Gap of an Ising-like XXZ ferromagnet on the ruby lattice 3.4.6.4

Spins ½ sit on the ruby lattice 3.4.6.4 (each site has 2 hexagon bonds and 2 triangle bonds). H sums a term h over the bonds: P + (2/3)Q on hexagon bonds and (1/2)P + (1/3)Q on triangle bonds, where P projects on |↑↑⟩ − |↓↓⟩ and Q on the singlet. Bound the least nonzero level Δ in the limit of large tori.

All bounds are rounded outwards (lower ones down, upper ones up). The percentage width comes from the printed bounds.

In Pauli matrices, h = 5/12 − (5/12)XX′ + (1/12)YY′ + (1/12)ZZ′ on hexagon bonds and h = 5/24 − (5/24)XX′ + (1/24)YY′ + (1/24)ZZ′ on triangle bonds. The two uniform products of |↑⟩ ± |↓⟩ have zero energy, and overlap by 0 per site.

Upper bounds. Call one ground state's spin 0 and the orthogonal spin 1. Then h on hexagon bonds gives 01 the energy 5/6, with amplitude 1/6 for 01 ↔ 10; h on triangle bonds gives 01 the energy 5/12, with amplitude 1/12 for 01 ↔ 10. Waves of a few flips become orthogonal to both ground states on large tori. One flip spread evenly over all sites costs 2 × 1 + 2 × 1/2 = 3. The best one-flip Bloch wave found gives Δ ≤ 2.08334.

Lower bounds come from H² ≥ γH. In H², products of disjoint bonds are ≥ 0, and adjacent ones obey {h,h′} ≥ −c(h + h′), with c set by the worse parity sector of three spins:
hexagon then hexagon, on ↑↑↑, ↓↓↑, ↓↑↓, ↑↓↓: h + h′ = [[6,−3,0,−3], [−3,5,−2,0], [0,−2,4,−2], [−3,0,−2,5]]/6, {h,h′} = [[18,−15,12,−15], [−15,12,−10,13], [12,−10,8,−10], [−15,13,−10,12]]/36, c = 1/30
hexagon then triangle, on ↑↑↑, ↓↓↑, ↓↑↓, ↑↓↓: h + h′ = [[9,−6,0,−3], [−6,8,−2,0], [0,−2,6,−4], [−3,0,−4,7]]/12, {h,h′} = [[18,−15,12,−15], [−15,12,−10,13], [12,−10,8,−10], [−15,13,−10,12]]/72, c = (−16 + 3√34)/60 ≤ 0.025
triangle then triangle, on ↑↑↑, ↓↓↑, ↓↑↓, ↑↓↓: h + h′ = [[6,−3,0,−3], [−3,5,−2,0], [0,−2,4,−2], [−3,0,−2,5]]/12, {h,h′} = [[18,−15,12,−15], [−15,12,−10,13], [12,−10,8,−10], [−15,13,−10,12]]/144, c = 1/60
Also (2/3)h ≤ h² ≤ h on hexagon bonds and (1/3)h ≤ h² ≤ (1/2)h on triangle bonds. So the weakest bonds, the triangle ones, are left with γ = 1/3 − 4 × 0.025 − 2 × 1/60, and Δ ≥ 1/5.

Knabe's argument squares the star of bonds at each site, which counts each adjacent pair once and each h² twice. The star of 4 has gap ≥ 0.409 (a root of 72x³ − 270x² + 245x − 60). Then the weakest bonds, the hexagon ones, are left with γ = 0.409 + 0.409 − 1 ≈ −0.18, which proves nothing.
The triangles of bonds have gap 3/4. Square each instead, correct the count of h², and pay c for the adjacent pairs left over. Then the weakest bonds, the hexagon ones, are left with γ = 2/3 − 4 × 0.025 − 2 × 1/30, and Δ ≥ 1/2.

A semidefinite program instead splits H² − γH, sharing out its nearby products and each P and Q among clusters so that every cluster's operator is ≥ 0:
clusters added | shapes so far | unknown weights | Δ ≥ | seconds
three connected sites | 4 | 12 | 0.727 | 0.05
a site with its neighbours and all their mutual bonds | 5 | 24 | 0.794 | 0.05
loops of 3, 4 and 6 sites | 7 | 36 | 1.22 | 0.1
all connected sets of 4 | 16 | 113 | 1.23 | 0.3
all connected sets of 5 | 42 | 484 | 2.08331 | 1
Without the products of disjoint bonds, the last row would give 0.800.

So 2.08331 ≤ Δ ≤ 2.08334, a width of 0.0014% of the upper bound.